Frustrating spins 1 on a pair of butterflies linked at the wing tips

All 8 sites have spin s = 1. H = Σ J Sᵢ·Sⱼ over 12 bonds:
J = 2 on 1–2
J = 1 on 2–3, 2–4, 3–7, 4–8, 5–7, 5–8, 6–7, 6–8
J = x on 1–3, 1–4, 5–6
As x rises from 0, bound the first point x* at which the ground state's total spin changes.

Bounds are rounded outwards (lower ones down, upper ones up), and the intercepts and slopes of the states' lines are rounded up. Percentages come from the printed bounds.

Write H = A + xB. For x ≤ 0, Lieb–Mattis applies to the sublattices {1,3,4,5,6} and {2,7,8}, of spins 5×1 = 5 and 3×1 = 3, so S = 2. Let E be the lowest energy with S = 2, and F that of the other 8 sectors. Certified diagonalization (<0.1 s) gives, at x = 0:
S | multiplets | energy ≥ | slope ⟨B⟩ ≤
0 | 91 | −10.674 | 1.732
1 | 232 | −12.022 | 2.150
2 | 280 | −13.227 | 2.763
3 | 238 | −11.143 | 2.838
4 | 154 | −8.307 | 2.901
5 | 76 | −4.722 | 2.930
The 3 sectors left out have energy ≥ −0.536.

Split B into solvable pieces, with S(…) summing spins:
  S₁·S(3,4) ≥ −1×(2 + 1) = −3
  S₅·S₆ ≥ −1×(1 + 1) = −2
So B ≥ −3 − 2 = −5. By Weyl, F ≥ −12.022 − 5x while E's state at x = 0 gives E ≤ −13.226 + 2.763x, so x* ≥ 1.204/7.763 ≥ 0.155.

E and F are concave, so they lie above their chords and below their states' lines ⟨A⟩ + x⟨B⟩. The spin holds while one of E's lines is under F's chords, and has changed once one of F's lines is under E's chords. A coarse scan first finds the spin changed at x = 1, so start there.
x = 1: E ≥ −10.884 with line −11.883 + 1.001x, and F ≥ −11.663 (S = 1) with line −11.221 − 0.44x.
  −13.226 + 2.763x minus F's chord is −1.204 at 0 and 1.2 at 1, so x* ≥ 1×1.204/2.404 ≥ 0.50.
  −11.221 − 0.44x minus E's chord is 2.006 at 0 and −0.777 at 1, so x* ≤ 1×2.006/2.783 ≤ 0.73.
x = 0.6: E ≥ −11.65 with line −13.091 + 2.404x, and F ≥ −11.546 (S = 1) with line −11.476 − 0.115x.
  [0, 0.6] is safe: at worst, at 0.6, −11.648 < −11.546.
  −13.091 + 2.404x minus F's chord is −0.1026 at 0.6 and 0.976 at 1, so x* ≥ 0.6 + 0.4×0.1026/1.0786 ≥ 0.638.
  −11.476 − 0.115x minus E's chord is 0.105 at 0.6 and −0.707 at 1, so x* ≤ 0.6 + 0.4×0.105/0.812 ≤ 0.652.
x = 0.66: E ≥ −11.5077 with line −13.0382 + 2.3191x, and F ≥ −11.5544 (S = 1) with line −11.4361 − 0.1789x.
  −13.0382 + 2.3191x minus F's chord is −0.10074 at 0.6 and 0.046806 at 0.66, so x* ≥ 0.6 + 0.06×0.10074/0.147546 ≥ 0.6409.
  −11.4361 − 0.1789x minus E's chord is 0.10656 at 0.6 and −0.046474 at 0.66, so x* ≤ 0.6 + 0.06×0.10656/0.153034 ≤ 0.6418.

So 0.6409 ≤ x* ≤ 0.6418. The width is 0.14% of the lower end, and Weyl's bound reached 24% of that end. To first order in x, S = 1 would cross at (−12.022 + 13.227)/(2.763 − 2.15) ≈ 1.97. Classical spins start to cant near 0.500. Further diagonalization finds a ground state with S = 1 at x = 0.644 and 1; S = 0 at x = 1.5 and 2; S = 1 at x = 3; S = 2 at x = 5 and 10.